Barta bounds for the odd (2,1) level of charges 1 and 1 in a plane at R = 15

An electron in ℝ² has H = −½Δ − 1/r_A − 1/r_B in atomic units, with A and B fixed 15 apart. With ξ = (r_A+r_B)/15 and η = (r_B−r_A)/15, the odd (2,1) state is y f(ξ)g(η), y being the coordinate across the axis, where f has 2 nodes and g has one node. We enclose its energy E without any integral.

Bounds are rounded outwards (lower ones down, upper ones up). Gaps come from the printed bounds.

For E = −(2/225)p², 2r_Ar_B(H−E) acts on fg as the sum of
X = −(ξ²−1)∂² − 3ξ∂ + p²(ξ²−1) − 30ξ and Y = −(1−η²)∂² + 3η∂ + p²(1−η²).
X's third eigenvalue α and Y's second β grow with p and cancel at this level, so α + β ≥ 0 at some p proves E ≥ −(2/225)p². Barta's inequality, applied between the nodes, keeps them within the ranges of Xf/f and Yg/g for trial functions with the right numbers of nodes. These ratios have poles unless Xf and Yg vanish at the nodes.

From below, take p = 3.02, t = (ξ−1)/(ξ+1) in [0,1), and f = (ξ+1)^(3.47) e^(−3.02ξ)h(t). Then Xf/f has the term (6.04×4.97 − 30)ξ ≥ 0.0188, and the rest is −26.1638 − 13.7759t − [t(1−t)²h″ + (1.5 − 7.14t − 6.44t²)h′]/h. Put h = (t−0.1)(t−0.317)exp(∫v dt) with v ≈ 0.1508 + 0.0322t, which makes Xf vanish at 0.1 and 0.317. That makes the rest
−6.6581 − 0.9249t + 0.9292t² + 0.0421t³ − 0.0076t⁴ − 0.0010t⁵,
whose turning and end values are −6.6581 at t = 0, −6.8837 at 0.48 and −6.6203 at 1. Adding the ξ term's 0.0188, α ≥ −6.865.
Put g = ηexp(∫v dη) with v = 1.45η. Then Yg/g = 9.1204 − 9.1204η² − (1−η²)(1.45 + 2.1025η²) + 3η(1.45η) − (−0.1 − 2.9η²), the last bracket coming from differentiating the factor η. That is
7.7704 − 2.5229η² + 2.1025η⁴,
whose turning and end values are 7.7704 at η = 0, 7.0136 at ±0.77 and 7.3500 at ±1. So β ≥ 7.013, α + β ≥ 0.148, and E ≥ −(2/225)(3.02)² ≥ −0.08108. Here and below, coefficients are shown rounded, but each step and value uses the exact ones.

From above, take p = 2.984, and f = (ξ+1)^(3.5268) e^(−2.984ξ)h(t). Then Xf/f has the term (5.968×5.0268 − 30)ξ ≤ −0.0000576, and the rest is −26.3381 − 14.2017t − [t(1−t)²h″ + (1.5 − 6.8824t − 6.5536t²)h′]/h. Put h = (t−0.10313)(t−0.32293)exp(∫v dt) with v ≈ 0.2104 − 0.0352t, which makes Xf vanish at 0.10313 and 0.32293. That makes the rest
−7.4641 − 0.0094t + 0.0762t² − 0.1299t³ + 0.0173t⁴ − 0.0012t⁵,
whose turning and end values are −7.4641 at t = 0, −7.4644 at 0.08, −7.4633 at 0.34 and −7.5112 at 1. Adding the ξ term's −0.0000576, α ≤ −7.463.
Put g = ηexp(∫v dη) with v = 1.484η. Then Yg/g = 8.9043 − 8.9043η² − (1−η²)(1.484 + 2.2023η²) + 3η(1.484η) − (−0.032 − 2.968η²)
= 7.4523 − 2.2025η² + 2.2023η⁴,
whose turning and end values are 7.4523 at η = 0, 6.9016 at ±0.71 and 7.4520 at ±1. So β ≤ 7.453, α + β ≤ −0.01, and E ≤ −(2/225)(2.984)² ≤ −0.0791.

At p = 3.02, α's floor −6.865 becomes −10.40 with the node 0.1 at 0.09, −58.80 with the node 0.1 at 0.11, −46.67 with the node 0.317 at 0.307 and −8.97 with the node 0.317 at 0.327. At p = 3.02, β's floor 7.013 becomes 3.00 without the coefficient 1.45. Without (ξ+1)^(3.47), Xf/f would fall like −20.94ξ and give no bound.

Tuning p, the nodes and the polynomials in the two exponents, of the listed degrees in t and η, gives these bounds on E. It starts from a fit to the finite-difference results below. The slack is how far the floors lie under α and β at the true p.
degrees | lower | upper | gap/(−E) | slack under α, β | time
2, 0 | −0.0922 | −0.0702 | 27% | 0.002, 4 | 80 ms
2, 2 | −0.0805 | −0.0791 | 1.7% | 0.002, 0.1 | 70 ms
3, 4 | −0.080193 | −0.080108 | 0.11% | 1×10⁻⁵, 0.01 | 60 ms
3, 6 | −0.0801604 | −0.0801522 | 0.010% | 1×10⁻⁵, 0.001 | 60 ms
4, 8 | −0.08015810 | −0.08015742 | 0.00085% | 1×10⁻⁶, 0.0001 | 80 ms
5, 12 | −0.0801577975 | −0.0801577917 | 7.2×10⁻⁶% | <10⁻⁶, 1×10⁻⁶ | 0.1 s

Finite differences, uncertified, give E ≈ −0.0801578 and α = −β ≈ −7.094, with f vanishing at t ≈ 0.102 and 0.320.